Exactly solvable pieces for the spin-1/2 Heisenberg model on a modulated hyperoctagon lattice, J = (2/3, 1/2, 1)

Spins 1/2 sit on an infinite hyperoctagon lattice with a periodic pattern of couplings. Its 3D cell has eight sites (A1 to A8), and A8(−1,0,0) is A8 shifted by (−1,0,0) cells. Each cell's twelve bonds form three symmetry classes:
class 1, J₁ = 2/3: A1–A8, A2–A3, A4–A5, A6–A7 (making dimers)
class 2, J₂ = 1/2: A1–A2, A3–A8(−1,0,0), A4–A7(1,0,0), A5–A6 (making dimers)
class 3, J₃ = 1: A1–A4, A2–A5(0,−1,0), A3–A6(0,−1,1), A7–A8(−1,0,−1) (making dimers)
H = Σ J Sᵢ·Sⱼ counts each bond once, with ħ = 1. Bound the ground-state energy per site, e.

Decimal bounds are rounded outwards (lower ones down, upper ones up). Gaps and percentages come from the printed numbers.

Let cₖ be the mean of ⟨S·S⟩ over class k. The classes have 1/2, 1/2 and 1/2 bonds per site, so e = (1/3)c₁ + (1/4)c₂ + (1/2)c₃. An operator inequality on a small piece, averaged over its symmetry copies, constrains c₁, c₂ and c₃ in any state. Minimizing e under such constraints gives a lower bound. A piece's sites are numbered as listed, and a sum of spins shares its letter with its quantum number.

Single bonds allow −3/4 ≤ c₁, c₂, c₃ ≤ 1/4, so e ≥ −13/16, with the optimum c = (−3/4, −3/4, −3/4).

Stars.
(a) On the two-arm star {A1, A2, A4}, K = S₂+S₃ and T = S₁+K give S₁·K = (1/2)T(T+1) − (1/2)K(K+1) − 3/8, with minimum −1 at (K, T) = (1, 1/2) (next 0 at (0, 1/2), then 1/2 at (1, 3/2)). Its bonds 1–2 (class 2) and 1–3 (class 3) give c₂ + c₃ ≥ −1, which the last optimum's −3/2 violates.
(b) The two-arm star {A1, A4, A8} has the levels of (a). Its bonds 1–3 (class 1) and 1–2 (class 3) give c₁ + c₃ ≥ −1, which the last optimum's −3/2 violates.
(c) On the three-arm star {A1, A2, A4, A8}, K = S₂+S₃+S₄ and T = S₁+K give S₁·K = (1/2)T(T+1) − (1/2)K(K+1) − 3/8, with minimum −5/4 at (K, T) = (3/2, 1) (next −3/4 at (1/2, 0), then 1/4 at (1/2, 1)). Its bonds 1–4 (class 1), 1–2 (class 2) and 1–3 (class 3) give c₁ + c₂ + c₃ ≥ −5/4, which the last optimum's −9/4 violates.
By (a), (b) and (c), e = (1/6)(c₂ + c₃) + (1/4)(c₁ + c₃) + (1/12)(c₁ + c₂ + c₃) ≥ −1/6 − 1/4 − 5/48 = −25/48, now at c = (−1/4, −1/4, −3/4).

Trial states give upper bounds.
Put A2, A4, A6 and A8 down and A1, A3, A5 and A7 up in every cell. Then 4 of 4, 4 of 4 and 4 of 4 bonds are antiparallel, so c = (−1/4, −1/4, −1/4) and e ≤ −13/48 < −0.2708.
On each antiparallel bond, with i up and j down, now apply exp(−2iθ SˣᵢSʸⱼ), and write s = sin θ, u = cos θ. These gates commute, and a partner of spin S shortens a site's mean spin by u^(2S). Summing 2S over a site's partners gives m = 3. With g = uᵐ⁻¹, a gated bond's ⟨S·S⟩ is multiplied by gᵢgⱼ + s(gᵢ + gⱼ):
  c₁ = −(1/4)u⁴ − (1/2)su²
  c₂ = −(1/4)u⁴ − (1/2)su²
  c₃ = −(1/4)u⁴ − (1/2)su²
At s = 0.36, c ≈ (−0.3461, −0.3461, −0.3461) and e ≤ −0.3749.
Or isolate the bonds {A1, A4}, {A2, A5(0,−1,0)}, {A3, A6(0,−1,1)} and {A7, A8(−1,0,−1)}, repeated in every cell. Rotation-averaged ground states make all other bonds vanish. So e ≤ (−4 × 3/4)/8 = −3/8 = −0.375.

Each row keeps the pieces above it, except in the last column. Gaps run from the exact fractions above to the −3/8 of the product of pieces, relative to its magnitude.
pieces added | inequalities kept for these pieces (the strongest for each left side) | e ≥ | gap | e ≥ from these and single bonds
single bonds | 6 | −0.8125 | 117% | −0.8125
stars | 4 | −0.5209 | 39% | −0.5209
Of the inequalities kept in all rows together, one isn't printed above, as no bound in the table needs it.

So −0.5209 ≤ e ≤ −0.3750. The product of pieces, with c = (0, 0, −3/4), leaves slack 1/4 in (a), 1/4 in (b) and 1/2 in (c). Multiplied by 1/6, 1/4 and 1/12, that is 29%, 43% and 29% of the gap of 7/48 (101% in all, owing to rounding). With e ≤ −3/8, the inequalities above force c₁ ≤ 0.188; c₃ ≤ 0.000.

Varying J₁ alone needs no new inequality. The bound is then a broken line:
J₁ | optimal c | e ≥
0 to 1 | (−1/4, −1/4, −3/4) | −7/16 − (1/8)J₁
1 to 2 | (−3/4, −1/4, −1/4) | −3/16 − (3/8)J₁